The curvature of the energy in N for atoms coupled to cavities on a star with six arms

The bonds ⟨ij⟩ are 1–2, 1–3, 1–4, 1–5, 1–6, 1–7. N bosonic excitations hop by −Σ t(bᵢ†bⱼ + bⱼ†bᵢ). On sites 2, 3, 4, 5, 6 and 7 a two-level atom holds at most one, at energy δ, and elsewhere a cavity holds any number, at energy 0. With E(N) the lowest eigenvalue, is G = E(N + 1) + E(N − 1) − 2E(N) positive?
  N = 3; t = 1; δ = −4

Bounds are rounded outwards (lower ones down, upper ones up). Percentages come from the rounded numbers as printed.

Take N = 2. Use the symmetric wavefunction ψ of the N positions, labelled by the sites' occupations. A hop from a site with n bosons then carries a factor n. No off-diagonal element is positive, so by Perron–Frobenius some ground state is nonnegative and has every symmetry. Up to the site permutations (2 3 4 5 6 7) and (2 3), the amplitudes (with their weights) are ψ₁ on 2000000 (1), ψ₂ on 1100000 (12), ψ₃ on 0110000 (30). The weight w counts the configurations that share an amplitude, times N!/Π nᵢ!. H is symmetric for the squared norm Σ wψ², and ⟨H⟩ = Σ wψ(Hψ)/Σ wψ². On the amplitudes, H acts as
  (Hψ)₁ = −12ψ₂
  (Hψ)₂ = −ψ₁ − 4ψ₂ − 5ψ₃
  (Hψ)₃ = −2ψ₂ − 8ψ₃
For any positive ψ, the lowest level is a weighted average of the entry-by-entry ratios Hψ/ψ, as the overlap of ψ with that nonnegative ground state shows. So the least ratio is a lower bound (Barta), while ⟨H⟩ is an upper bound. ψ = (40, 33, 32) gives Hψ = (−396, −332, −322), with ratios of about −9.9, −10.06, −10.06. The least gives E(2) ≥ −161/16 = −10.0625, and ⟨H⟩ = (−15840 − 131472 − 309120)/(1600 + 13068 + 30720) ≤ −10.0562.

Take N = 3. The amplitudes (with their weights) are ψ₁ on 3000000 (1), ψ₂ on 2100000 (18), ψ₃ on 1110000 (90), ψ₄ on 0111000 (120). Now
  (Hψ)₁ = −18ψ₂
  (Hψ)₂ = −ψ₁ − 4ψ₂ − 10ψ₃
  (Hψ)₃ = −2ψ₂ − 8ψ₃ − 4ψ₄
  (Hψ)₄ = −3ψ₃ − 12ψ₄
ψ = (20, 16, 15, 17) gives Hψ = (−288, −234, −220, −249), with ratios of about −14.4, −14.625, −14.67, −14.65. The least gives E(3) ≥ −44/3 ≥ −14.6667, and ⟨H⟩ = (−5760 − 67392 − 297000 − 507960)/(400 + 4608 + 20250 + 34680) ≤ −14.6503.

Take N = 4. The amplitudes (with their weights) are ψ₁ on 4000000 (1), ψ₂ on 3100000 (24), ψ₃ on 2110000 (180), ψ₄ on 1111000 (480), ψ₅ on 0111100 (360). Now
  (Hψ)₁ = −24ψ₂
  (Hψ)₂ = −ψ₁ − 4ψ₂ − 15ψ₃
  (Hψ)₃ = −2ψ₂ − 8ψ₃ − 8ψ₄
  (Hψ)₄ = −3ψ₃ − 12ψ₄ − 3ψ₅
  (Hψ)₅ = −4ψ₄ − 16ψ₅
ψ = (36, 28, 25, 27, 37) gives Hψ = (−672, −523, −472, −510, −700), with ratios of about −18.67, −18.68, −18.88, −18.89, −18.92. The least gives E(4) ≥ −700/37 ≥ −18.9190, and ⟨H⟩ = (−24192 − 351456 − 2124000 − 6609600 − 9324000)/(1296 + 18816 + 112500 + 349920 + 492840) ≤ −18.8986.

Hence G ≥ −18.919 − 10.0625 − 2·(−14.6503) = 0.3191 and G ≤ −18.8986 − 10.0562 − 2·(−14.6667) = 0.3786, a range of 17% of the uncertified numerical value 0.346. So G > 0, and at any chemical potential μ strictly between −4.5878 and −4.2687, E − μN is lower at N = 3 than at 2 or 4.